Ising model on the lattice of coupled ladders, with J₁, J₁′, J₂, J₃ and J₆

The infinite lattice of coupled ladders has sites (0,0), (3,0), repeated with periods (0,3) and (7,0), with metric R² = x² + y². Each site has a spin σ = ±1, and H = Σ J σᵢσⱼ, counting each pair once, with couplings labelled by symmetry class.

class | R² | example | pairs per site
1 | 9 | (0,0) to (0,3) | 1
1′ | 9 | (0,0) to (3,0) | 1/2
2 | 16 | (−4,0) to (0,0) | 1/2
3 | 18 | (0,0) to (3,3) | 1
6 | 45 | (0,0) to (3,6) | 1

Bound the ground-state energy per site, E₀, for (J₁, J₁′, J₂, J₃, J₆) = (20, −22, 4, 3, 22), (5, −5, −1, −2, 1), (4, 1, −1, 2, 1) and (−4, −4, 1, 1, 3).

With spatial averages C = ⟨σᵢσⱼ⟩, the energy per site is E = J₁C₁ + (1/2)J₁′C₁′ + (1/2)J₂C₂ + J₃C₃ + J₆C₆. An inequality that holds in every state of a small cluster can be averaged over all the cluster's symmetry images. That makes it a linear constraint on these moments in any configuration, periodic or not. Below, a, b, c, … are the values on a cluster's sites, in order, and brackets give the classes of their pairs. Each step adds a constraint that the last optimum violates, and minimizes E again. The steps were picked from a wider search, with the final certificate known.

For (20, −22, 4, 3, 22), E = 20C₁ − 11C₁′ + 2C₂ + 3C₃ + 22C₆. Term by term, E ≥ −58 at the moments (C₁, C₁′, C₂, C₃, C₆) = (−1, 1, −1, −1, −1).
On the triangle a (0,−3), b (0,0), c (3,3) [ab in class 1; bc in 3; ac in 6], ⟨(a+b+c)²⟩ = 3 + 2C₁ + 2C₃ + 2C₆ ≥ 1, as the sum is odd, so L₁ = 1 + C₁ + C₃ + C₆ ≥ 0. It was −2 at the last optimum; now linear programming gives E ≥ −52 at (−1, 1, −1, 1, −1).
On the right triangle a (0,0), b (3,0), c (0,3) [ac in 1; ab in 1′; bc in 3], (a−b+c)² ≥ 1 gives L₂ = 1 + C₁ − C₁′ − C₃ ≥ 0. It was −2; now E ≥ −35 at (0, 1, −1, 0, −1).
The certificate is E + 35 = (23/2)L₁ + (17/2)L₂ + (5/2)(1 − C₁′) + 2(1 + C₂) + (21/2)(1 + C₆), in which no term is negative. From above, a search of periodic cells suggests σ = −1 only where 2x + 7y ≡ 0, 6, 7, 13 mod 28 (8-site cell). Per cell 4 of 8, 0 of 4, 4 of 4, 4 of 8 and 8 of 8 pairs are antiparallel, which matches the optimum, so E₀ = −35.
Relative to the ordering energy (a uniformly random configuration’s energy minus this one’s), 35, the gap went 66%, 49%, 0, and dropping one constraint reopens it to 66% (L₁) or 49% (L₂). The simpler choice of σ = −1 only where 2x + 7y ≡ 0, 13 mod 14 (4-site cell) has moments (−1, −1, −1, 1, −1), so the certificate's nonzero term is 1 − C₁′ = 2, and it lies (5/2)·2 = 5 above the lower bound.

For (5, −5, −1, −2, 1), E = 5C₁ − (5/2)C₁′ − (1/2)C₂ − 2C₃ + C₆. With L₁ and L₂, E ≥ −6 at (−1, −1, 1, 1, −1).
The certificate is E + 6 = (1/2)L₁ + (5/2)L₂ + 2(1 + C₁) + (1/2)(1 − C₂) + (1/2)(1 + C₆). Take σ = −1 only where x + y ≡ 0 mod 2 (4-site cell). Per cell 4 of 4, 2 of 2, 0 of 2, 0 of 4 and 4 of 4 pairs are antiparallel, which matches the optimum, so E₀ = −6.
Relative to the ordering energy, 6, dropping one constraint reopens the gap to 17% (L₁) or 83% (L₂). For general couplings the multipliers are (2J₃ − J₁′)/2 on L₁, −J₁′/2 on L₂, J₁ + J₁′ − J₃ on (1 + C₁), −J₂/2 on (1 − C₂) and (J₁′ − 2J₃ + 2J₆)/2 on (1 + C₆). Varying J₃ alone, the proof holds for −5/2 ≤ J₃ ≤ −3/2. Above −3/2 the structure is beaten by σ = −1 only where y ≡ 0 mod 2 (4-site cell), with moments (−1, 1, 1, −1, 1).

For (4, 1, −1, 2, 1), E = 4C₁ + (1/2)C₁′ − (1/2)C₂ + 2C₃ + C₆. With L₁ and L₂, E ≥ −6 at (−1, −1, 1, −1, 1).
On the sites of L₂, (a+b+c)² ≥ 1 gives L₃ = 1 + C₁ + C₁′ + C₃ ≥ 0. It was −2; now E ≥ −5 at (−1, 1, 1, −1, 1).
The certificate is E + 5 = L₁ + (1/2)L₃ + (5/2)(1 + C₁) + (1/2)(1 − C₂) + (1/2)(1 + C₃). Take σ = −1 only where y ≡ 0 mod 2 (4-site cell). Per cell 4 of 4, 0 of 2, 0 of 2, 4 of 4 and 0 of 4 pairs are antiparallel, which matches the optimum, so E₀ = −5.
Relative to the ordering energy, 5, the gap went 20%, 0, and dropping one constraint reopens it to 40% (L₁) or 20% (L₃). For general couplings the multipliers are J₆ on L₁, J₁′/2 on L₃, (2J₁ − J₁′ − 2J₆)/2 on (1 + C₁), −J₂/2 on (1 − C₂) and (2J₃ − J₁′ − 2J₆)/2 on (1 + C₃). Varying J₂ alone, the proof holds for J₂ ≤ 0. Above 0 the structure is beaten by σ = −1 only where x + 7y ≡ 0, 3 mod 14 (4-site cell), with moments (−1, 1, −1, −1, 1).

For (−4, −4, 1, 1, 3), E = −4C₁ − 2C₁′ + (1/2)C₂ + C₃ + 3C₆. With L₁ to L₃, E ≥ −21/2 at (1, 1, −1, −1, −1).
On the sites of L₂, (b+c−a)² ≥ 1 gives L₄ = 1 − C₁ − C₁′ + C₃ ≥ 0. It was −2; now E ≥ −17/2 at (1, 1, −1, 1, −1).
On the sites of L₁, (a−b+c)² ≥ 1 gives L₅ = 1 − C₁ − C₃ + C₆ ≥ 0. It was −2; now E ≥ −13/2 at (1, −1, −1, −1, −1).
The certificate is E + 13/2 = 2L₄ + L₅ + (1 − C₁) + (1/2)(1 + C₂) + 2(1 + C₆). Take σ = −1 only where x ≡ 0 mod 7 (2-site cell). Per cell 0 of 2, 1 of 1, 1 of 1, 2 of 2 and 2 of 2 pairs are antiparallel, which matches the optimum, so E₀ = −13/2.
Relative to the ordering energy, 13/2, the gap went 62%, 31%, 0, and dropping one constraint reopens it to 62% (L₄) or 31% (L₅). As C₁′ = −1 − L₄ − L₅ + 2(1 − C₁) + (1 + C₆), and C₁′ ≥ −1 always, any configuration within ε of E₀ has −1 ≤ C₁′ ≤ −1 + 2ε.

The searches whose results were kept took under 0.01 s, with candidate clusters and inequalities already listed.